Two spinless fermions on a ring with a barrier

Two spinless fermions (ħ = m = 1) move in the continuum on a ring of circumference 10, with −5 ≤ x ≤ 5, in the potential v(x) = χ[−0.25, 0.25], where χ is 1 on its interval and 0 elsewhere. They have the Gaussian repulsion w(r) = 0.5 exp(−r²) along the chord r = (10/π)|sin(πΔx/10)|. E is the lowest level without flux. What does a flux Φ of half a quantum do?

Bounds, including those on one-particle levels, are rounded outwards (lower ones down, upper ones up). Tabulated gaps come from the printed numbers.

The lowest one-particle levels are:
Φ | orbital | free wavenumber | energy to first order in v | certified at least
0 | 1 | 0 | 0 + 0.0500 | 0.0272
0 | 2, 3 | ±(1/5)π | 0.1974 + 0.0500 ± 0.0492 | 0.1981, 0.2831
0 | 4, 5 | ±(2/5)π | 0.7896 + 0.0500 ± 0.0468 | 0.7926, 0.8866
½ | 1, 2 | ±(1/10)π | 0.0493 + 0.0500 ± 0.0498 | 0.0495, 0.1165
½ | 3, 4 | ±(3/10)π | 0.4441 + 0.0500 ± 0.0482 | 0.4458, 0.5380
Dropping w gives E ≥ 0.0272 + 0.1981 = 0.2253.

A preliminary trial state gives E ≤ 0.24. Bazley's inequality w ≥ P[P(w + c)⁻¹P]⁻¹P − c holds for any projection P and shift c > 0. If P keeps the orbital products with energy under the cutoff 0.24 + c, all others stay at or above 0.24, and a finite matrix gives the bound. For the orbitals (1,2) alone, ⟨w⟩ ≈ 0.093 − 0.084 ≈ 0.009 would become 1/4.858 − 0.2 ≈ 0.006 at c = 0.2. The cutoff 0.44 keeps (1,2) and (1,3), where 1/(w + 0.2) ≈ [[4.858, 0], [0, 4.813]]. From unrounded entries and orbital energies, H becomes [[0.231, 0], [0, 0.318]], which gives 0.231. The final trial state's main configurations in the first eight orbitals have these uncertified weights.
orbitals | energy | in that matrix's lowest state | in the final trial state
(1,2) | 0.0272 + 0.1981 = 0.2253 | 1.0000 | 0.9988
(2,3) | 0.1981 + 0.2831 = 0.4812 | left out | 0.0006
(3,4) | 0.2831 + 0.7926 = 1.0757 | left out | 0.0002
(2,5) | 0.1981 + 0.8866 = 1.0847 | left out | 0.0002
all others | – | under 0.0005 | 0.0002

Rayleigh–Ritz gives upper bounds, and gaps are relative to w's effect, 0.00841.
c | cutoff | states | lower | upper | gap | time
0.2 | 0.44 | 2 | 0.2312 | 0.2347 | 42% | 40 ms
0.7 | 0.94 | 5 | 0.2329 | 0.2345 | 19% | 40 ms
3 | 3.24 | 21 | 0.23366 | 0.23378 | 1.4% | 50 ms
10 | 10.24 | 75 | 0.2337043 | 0.2337089 | 0.055% | 60 ms
At the fixed cutoff 3.24, c = 0.15 gives 0.232666, c = 1.5 gives 0.233569, c = 3 gives 0.233663 and c = 3.3 gives only the omitted states' 3.24 − 3.3 = −0.06. Altogether 0.2337043 ≤ E ≤ 0.2337089. Even without w, the enclosures of the orbital energies would leave a gap of 3.2×10⁻⁶.

The same method encloses the other state.
state | bound without w | main orbitals and weight | lower | upper | minus E
lowest level at Φ = ½ | 0.1660 | (1,2), over 99% | 0.1750536 | 0.1750633 | [−0.0586553, −0.0586410]
The flux lowers the ground state by between 0.0586410 and 0.0586553.

Other repulsions give:
w | ground state at Φ = 0 | at Φ = ½ | shift
0.05 exp(−r²) | [0.22629, 0.22630] | [0.16711, 0.16713] | [−0.05919, −0.05916]
0.125 exp(−r²) | [0.22762, 0.22764] | [0.16853, 0.16855] | [−0.05911, −0.05907]
0.25 exp(−r²) | [0.22975, 0.22977] | [0.17081, 0.17083] | [−0.05896, −0.05892]
0.75 exp(−r²) | [0.23728, 0.23730] | [0.17891, 0.17893] | [−0.05839, −0.05835]